Anticommuting sets for the transverse-field Ising model on a graph of six sites and seven bonds

Each site has a spin ½ with Pauli matrices X, Y, Z, and a string is a product of these. Enclose the lowest eigenvalue E₀ of
  (a) H = 2Z₁Z₂ + 2Z₁Z₃ + 2Z₂Z₃ + 2Z₃Z₄ + 2Z₃Z₅ + 2Z₄Z₅ + 2Z₅Z₆ − 3X₁ − 3X₂ − 3X₃ − 3X₄ − 3X₅ − 3X₆
  (b) H = −3Z₁Z₂ + 2Z₁Z₃ + 2Z₂Z₃ + 2Z₃Z₄ − 3Z₃Z₅ + 2Z₄Z₅ + 2Z₅Z₆ − X₁ − X₂ − 4X₃ − X₄ − X₅ − 2X₆

Bounds are rounded outwards (lower ones down, upper ones up). Percentages come from the rounded numbers as printed.

(a) Giving each term its own lowest eigenvalue, E₀ ≥ −32. These terms anticommute:
  Z₁Z₂ with X₁, X₂
  Z₁Z₃ with X₁, X₃
  Z₂Z₃ with X₂, X₃
  Z₃Z₄ with X₃, X₄
  Z₃Z₅ with X₃, X₅
  Z₄Z₅ with X₄, X₅
  Z₅Z₆ with X₅, X₆
A sum Σ aP of mutually anticommuting strings squares to Σ a², so it is at least −√(Σ a²). Splitting the terms into such groups,
  −3X₁ + 2Z₁Z₂ ≥ −√(9 + 4) = −√13
  −3X₂ + 2Z₂Z₃ ≥ −√(9 + 4) = −√13
  −3X₃ + 2Z₁Z₃ ≥ −√(9 + 4) = −√13
  −3X₄ + 2Z₃Z₄ ≥ −√(9 + 4) = −√13
  −3X₅ + 2Z₃Z₅ ≥ −√(9 + 4) = −√13
  −3X₆ + 2Z₅Z₆ ≥ −√(9 + 4) = −√13
  2Z₄Z₅ ≥ −2
and E₀ ≥ −2 − 6√13 ≥ −23.6334.

Putting a = ⟨P⟩ gives Σ⟨P⟩² ≤ 1 on any such set. These inequalities can be added with weights, even where the sets overlap. The weighted sets
  4 × {Z₁Z₂, X₁}
  1 × {Z₁Z₂, X₂}
  2 × {Z₁Z₃, X₁}
  3 × {Z₁Z₃, X₃}
  5 × {Z₂Z₃, X₂}
  3 × {Z₃Z₄, X₃}
  2 × {Z₃Z₄, X₄}
  5 × {Z₃Z₅, X₅}
  4 × {Z₄Z₅, X₄}
  1 × {Z₄Z₅, X₅}
  6 × {Z₅Z₆, X₆}
add up to 5⟨Z₁Z₂⟩² + 5⟨Z₁Z₃⟩² + 5⟨Z₂Z₃⟩² + 5⟨Z₃Z₄⟩² + 5⟨Z₃Z₅⟩² + 5⟨Z₄Z₅⟩² + 6⟨Z₅Z₆⟩² + 6⟨X₁⟩² + 6⟨X₂⟩² + 6⟨X₃⟩² + 6⟨X₄⟩² + 6⟨X₅⟩² + 6⟨X₆⟩² ≤ 36. By Cauchy–Schwarz, with each squared coupling divided by its coefficient in that sum,
  ⟨H⟩² ≤ 36·(4/5 + 4/5 + 4/5 + 4/5 + 4/5 + 4/5 + 4/6 + 9/6 + 9/6 + 9/6 + 9/6 + 9/6 + 9/6) = 2604/5,
so E₀ ≥ −22.8211.

For an upper bound, take these blocks side by side (unnormalized, with Z = 1 on ↑):
  |↑↑↑⟩ + 2|↑↑↓⟩ + 2|↑↓↑⟩ + 2|↑↓↓⟩ + 2|↓↑↑⟩ + 2|↓↑↓⟩ + 2|↓↓↑⟩ + |↓↓↓⟩ on sites 1, 2 and 3, with ⟨X₁⟩ = ⟨X₂⟩ = ⟨X₃⟩ = 12/13, ⟨Z₃⟩ = 0, ⟨Z₁Z₂⟩ = ⟨Z₁Z₃⟩ = ⟨Z₂Z₃⟩ = −3/13
  3|↑↑↑⟩ + 4|↑↑↓⟩ + 6|↑↓↑⟩ + 4|↑↓↓⟩ + 4|↓↑↑⟩ + 6|↓↑↓⟩ + 4|↓↓↑⟩ + 3|↓↓↓⟩ on sites 4, 5 and 6, with ⟨X₄⟩ = ⟨X₆⟩ = 72/77, ⟨Z₄⟩ = ⟨Z₅⟩ = 0, ⟨X₅⟩ = 68/77, ⟨Z₄Z₅⟩ = ⟨Z₅Z₆⟩ = −27/77
A term's mean is the product of its parts' means in the blocks. This gives ⟨H⟩ = 2·(−3/13) + 2·(−3/13) + 2·(−3/13) + 2·(−27/77) + 2·(−27/77) − 3·(12/13) − 3·(12/13) − 3·(12/13) − 3·(72/77) − 3·(68/77) − 3·(72/77) ≤ −19.3546.

Hence −22.8211 ≤ E₀ ≤ −19.3546, a gap of 18% of the trial energy's depth below the spectrum's mean (at 0). Numerically (uncertified) E₀ ≈ −19.7925, so the lower bound has 87% of the slack. In the numerical ground state the sets have Σ⟨P⟩² ≈ 0.93, 0.93, 0.93, 0.83, 0.93, 0.83, 0.93, 0.84, 0.93, 0.83, 1.00. Equality in the bound would need, among other things, ⟨Z₁Z₂⟩ ≈ −0.63, ⟨Z₄Z₅⟩ ≈ −0.63 and ⟨Z₃Z₄⟩ ≈ −0.63, where that state has −0.20, −0.20 and −0.20.

(b) Term by term, E₀ ≥ −26. Grouping the terms,
  −X₁ − 3Z₁Z₂ ≥ −√(1 + 9) = −√10
  −X₂ + 2Z₂Z₃ ≥ −√(1 + 4) = −√5
  −4X₃ − 3Z₃Z₅ ≥ −√(16 + 9) = −5
  −X₄ + 2Z₃Z₄ ≥ −√(1 + 4) = −√5
  −X₅ + 2Z₄Z₅ ≥ −√(1 + 4) = −√5
  −2X₆ + 2Z₅Z₆ ≥ −√(4 + 4) = −2√2
  2Z₁Z₃ ≥ −2
and E₀ ≥ −7 − 2√2 − 3√5 − √10 ≥ −19.6990.

The weighted sets
  4 × {Z₁Z₂, X₁}
  3 × {Z₁Z₂, X₂}
  5 × {Z₁Z₃, X₃}
  1 × {Z₂Z₃, X₂}
  4 × {Z₂Z₃, X₃}
  5 × {Z₃Z₄, X₃}
  4 × {Z₃Z₅, X₃}
  4 × {Z₃Z₅, X₅}
  4 × {Z₄Z₅, X₄}
  1 × {Z₄Z₅, X₅}
  6 × {Z₅Z₆, X₆}
add up to 7⟨Z₁Z₂⟩² + 5⟨Z₁Z₃⟩² + 5⟨Z₂Z₃⟩² + 5⟨Z₃Z₄⟩² + 8⟨Z₃Z₅⟩² + 5⟨Z₄Z₅⟩² + 6⟨Z₅Z₆⟩² + 4⟨X₁⟩² + 4⟨X₂⟩² + 18⟨X₃⟩² + 4⟨X₄⟩² + 5⟨X₅⟩² + 6⟨X₆⟩² ≤ 41. By Cauchy–Schwarz,
  ⟨H⟩² ≤ 41·(9/7 + 4/5 + 4/5 + 4/5 + 9/8 + 4/5 + 4/6 + 1/4 + 1/4 + 16/18 + 1/4 + 1/5 + 4/6) = 907453/2520,
so E₀ ≥ −18.9764.

For an upper bound, take these blocks side by side:
  7|↑↑⟩ + |↑↓⟩ + |↓↑⟩ on sites 1 and 2, with ⟨X₁⟩ = ⟨X₂⟩ = 14/51, ⟨Z₁⟩ = ⟨Z₂⟩ = 49/51, ⟨Z₁Z₂⟩ = 47/51
  |↑↓⟩ + 5|↓↓⟩ on sites 3 and 5, with ⟨X₃⟩ = 5/13, ⟨Z₃⟩ = −12/13, ⟨X₅⟩ = 0, ⟨Z₅⟩ = −1, ⟨Z₃Z₅⟩ = 12/13
  6|↑⟩ + |↓⟩ on site 4, with ⟨X₄⟩ = 12/37, ⟨Z₄⟩ = 35/37
  2|↑⟩ + |↓⟩ on site 6, with ⟨X₆⟩ = 4/5, ⟨Z₆⟩ = 3/5
This gives ⟨H⟩ = −3·(47/51) + 2·(49/51)·(−12/13) + 2·(49/51)·(−12/13) + 2·(−12/13)·(35/37) − 3·(12/13) + 2·(35/37)·(−1) + 2·(−1)·(3/5) − 14/51 − 14/51 − 4·(5/13) − 12/37 − 2·(4/5) ≤ −17.9315.

Hence −18.9764 ≤ E₀ ≤ −17.9315, a gap of 5.8% of the trial energy's depth below the spectrum's mean (at 0). Numerically E₀ ≈ −18.1243, so the lower bound has 82% of the slack. In the ground state the sets have Σ⟨P⟩² ≈ 0.96, 0.96, 0.96, 0.83, 0.96, 0.94, 0.97, 0.83, 0.97, 0.93, 0.99. Equality in the bound would need, among other things, ⟨X₁⟩ ≈ 0.54, ⟨X₂⟩ ≈ 0.54 and ⟨X₄⟩ ≈ 0.54, where that state has 0.23, 0.23 and 0.28.